Positive operators on two qubits: is (A + B)² ≥ A²?

X, Y, Z are Pauli matrices, and a string is a product of them. Show that A and B are nonnegative, and decide whether (A + B)² ≥ A², as it would be for numbers.
  (a) A = 9 + 4X₂ − 4X₁X₂ + Z₁Z₂; B = 4 + 2X₁ + Z₁X₂ − Z₂
  (b) A = 8 − X₂ − 4X₁X₂ − 3Z₁Z₂; B = 5 + X₁ + 2Z₁X₂ + 3Z₂
  (c) A = 6 − 2X₂ + 3X₁X₂ − Z₁Z₂; B = 8 + 4X₁ + Z₁X₂ − 3Z₂
  (d) A = 9 + 4X₂ + 4X₁X₂ − 2Z₁Z₂; B = 6 − X₁ + 2Z₁X₂ + 4Z₂

Bounds are rounded outwards (lower ones down, upper ones up).

(a) A sum Σ aP of mutually anticommuting strings squares to Σ a², so it is at least −√(Σ a²). Splitting the terms into such groups,
  4X₂ + Z₁Z₂ ≥ −√(16 + 1) = −√17
  −4X₁X₂ ≥ −4
and A ≥ 5 − √17 ≥ 0.87. Likewise
  2X₁ + Z₁X₂ ≥ −√(4 + 1) = −√5
  −Z₂ ≥ −1
and B ≥ 3 − √5 ≥ 0.76. If A and B commuted, that would settle it. But AB − BA = 10iY₂ + 8iY₁ − 8iX₁Y₂ + 4iY₁Z₂.

Anticommuting pairs drop out of the symmetric product: AB + BA = 72 − 16X₁X₂ + 6Z₁ + 16X₂ + 8Z₁Z₂ + 36X₁ + 18Z₁X₂ − 18Z₂, and B² = 22 − 4X₁Z₂ + 16X₁ + 8Z₁X₂ − 8Z₂. The question is whether M = (A + B)² − A² = AB + BA + B² = 94 + 2H is nonnegative, where H = −8X₁X₂ + 3Z₁ + 8X₂ + 4Z₁Z₂ + 26X₁ + 13Z₁X₂ − 13Z₂ − 2X₁Z₂.

Take the state (unnormalized, with Z = 1 on ↑):
  3|↑↑⟩ − 2|↑↓⟩ − 3|↓↑⟩ + |↓↓⟩ on sites 1 and 2, with ⟨X₁⟩ = −22/23, ⟨Z₁⟩ = 3/23, ⟨X₂⟩ = −18/23, ⟨Z₂⟩ = 13/23, ⟨X₁X₂⟩ = 18/23, ⟨X₁Z₂⟩ = −14/23, ⟨Z₁X₂⟩ = −6/23, ⟨Z₁Z₂⟩ = −3/23
This gives ⟨H⟩ = −8·(18/23) + 3·(3/23) + 8·(−18/23) + 4·(−3/23) + 26·(−22/23) + 13·(−6/23) − 13·(13/23) − 2·(−14/23) = −1082/23 ≤ −47.0434. Then ⟨M⟩ = 94 + 2·(−1082/23) = −2/23 ≤ −0.0869, so the inequality is false. M's least eigenvalue (uncertified) is about −0.118.

(b) Grouping the terms,
  −X₂ − 3Z₁Z₂ ≥ −√(1 + 9) = −√10
  −4X₁X₂ ≥ −4
and A ≥ 4 − √10 ≥ 0.83. Likewise
  2Z₁X₂ + 3Z₂ ≥ −√(4 + 9) = −√13
  X₁ ≥ −1
and B ≥ 4 − √13 ≥ 0.39. But AB − BA = −6iY₂ + 16iY₁ + 24iX₁Y₂ − 6iY₁Z₂.

Now AB + BA = 80 − 42X₁X₂ − 22Z₁ − 18X₂ − 30Z₁Z₂ + 16X₁ + 32Z₁X₂ + 48Z₂, and B² = 39 + 6X₁Z₂ + 10X₁ + 20Z₁X₂ + 30Z₂. The question is whether M = AB + BA + B² = 119 + 2H is nonnegative, where H = −21X₁X₂ − 11Z₁ − 9X₂ − 15Z₁Z₂ + 13X₁ + 26Z₁X₂ + 39Z₂ + 3X₁Z₂.

Take the state:
  2|↑↑⟩ − 3|↑↓⟩ + |↓↑⟩ + 6|↓↓⟩ on sites 1 and 2, with ⟨X₁⟩ = −16/25, ⟨Z₁⟩ = ⟨Z₁X₂⟩ = −12/25, ⟨X₂⟩ = 0, ⟨Z₂⟩ = −4/5, ⟨X₁X₂⟩ = 9/25, ⟨X₁Z₂⟩ = 4/5, ⟨Z₁Z₂⟩ = 3/5
This gives ⟨H⟩ = −21·(9/25) − 11·(−12/25) − 15·(3/5) + 13·(−16/25) + 26·(−12/25) + 39·(−4/5) + 3·(4/5) = −60.88. Then ⟨M⟩ = 119 + 2·(−60.88) = −2.76, so the inequality is false. M's least eigenvalue is about −2.917.

(c) Grouping the terms,
  −2X₂ − Z₁Z₂ ≥ −√(4 + 1) = −√5
  3X₁X₂ ≥ −3
and A ≥ 3 − √5 ≥ 0.76. Likewise
  4X₁ + Z₁X₂ ≥ −√(16 + 1) = −√17
  −3Z₂ ≥ −3
and B ≥ 5 − √17 ≥ 0.87. But AB − BA = −14iY₂ − 6iY₁ + 18iX₁Y₂ − 8iY₁Z₂.

Now AB + BA = 96 + 32X₁X₂ + 2Z₁ − 8X₂ − 16Z₁Z₂ + 48X₁ + 12Z₁X₂ − 36Z₂, and B² = 90 − 24X₁Z₂ + 64X₁ + 16Z₁X₂ − 48Z₂. The question is whether M = AB + BA + B² = 186 + 2H is nonnegative, where H = 16X₁X₂ + Z₁ − 4X₂ − 8Z₁Z₂ + 56X₁ + 14Z₁X₂ − 42Z₂ − 12X₁Z₂.

Take the state:
  5|↑↑⟩ + |↑↓⟩ − 5|↓↑⟩ − 2|↓↓⟩ on sites 1 and 2, with ⟨X₁⟩ = −54/55, ⟨Z₁⟩ = −3/55, ⟨X₂⟩ = 6/11, ⟨Z₂⟩ = 9/11, ⟨X₁X₂⟩ = −6/11, ⟨X₁Z₂⟩ = −46/55, ⟨Z₁X₂⟩ = −2/11, ⟨Z₁Z₂⟩ = 3/55
This gives ⟨H⟩ = 16·(−6/11) − 3/55 − 4·(6/11) − 8·(3/55) + 56·(−54/55) + 14·(−2/11) − 42·(9/11) − 12·(−46/55) = −5129/55 ≤ −93.2545. Then ⟨M⟩ = 186 + 2·(−5129/55) = −28/55 ≤ −0.5090, so the inequality is false. M's least eigenvalue is about −0.903.

(d) Grouping the terms,
  4X₂ − 2Z₁Z₂ ≥ −√(16 + 4) = −2√5
  4X₁X₂ ≥ −4
and A ≥ 5 − 2√5 ≥ 0.52. Likewise
  2Z₁X₂ + 4Z₂ ≥ −√(4 + 16) = −2√5
  −X₁ ≥ −1
and B ≥ 5 − 2√5 ≥ 0.52. But AB − BA = −40iY₂ − 16iY₁ − 32iX₁Y₂ + 4iY₁Z₂.

Now AB + BA = 108 + 40X₁X₂ + 40X₂ − 24Z₁Z₂ − 18X₁ + 36Z₁X₂ + 72Z₂, and B² = 57 − 8X₁Z₂ − 12X₁ + 24Z₁X₂ + 48Z₂. The question is whether M = AB + BA + B² = 165 + 2H is nonnegative, where H = 20X₁X₂ + 20X₂ − 12Z₁Z₂ − 15X₁ + 30Z₁X₂ + 60Z₂ − 4X₁Z₂.

Take the state:
  3|↑↑⟩ − 6|↑↓⟩ + |↓↑⟩ − 7|↓↓⟩ on sites 1 and 2, with ⟨X₁⟩ = 18/19, ⟨X₂⟩ = −10/19, ⟨Z₂⟩ = −15/19, ⟨X₁X₂⟩ = −54/95, ⟨X₁Z₂⟩ = −78/95, ⟨Z₁X₂⟩ = −22/95, ⟨Z₁Z₂⟩ = 21/95
This gives ⟨H⟩ = 20·(−54/95) + 20·(−10/19) − 12·(21/95) − 15·(18/19) + 30·(−22/95) + 60·(−15/19) − 4·(−78/95) = −1706/19 ≤ −89.7894. Then ⟨M⟩ = 165 + 2·(−1706/19) = −277/19 ≤ −14.5789, so the inequality is false. M's least eigenvalue is about −15.206.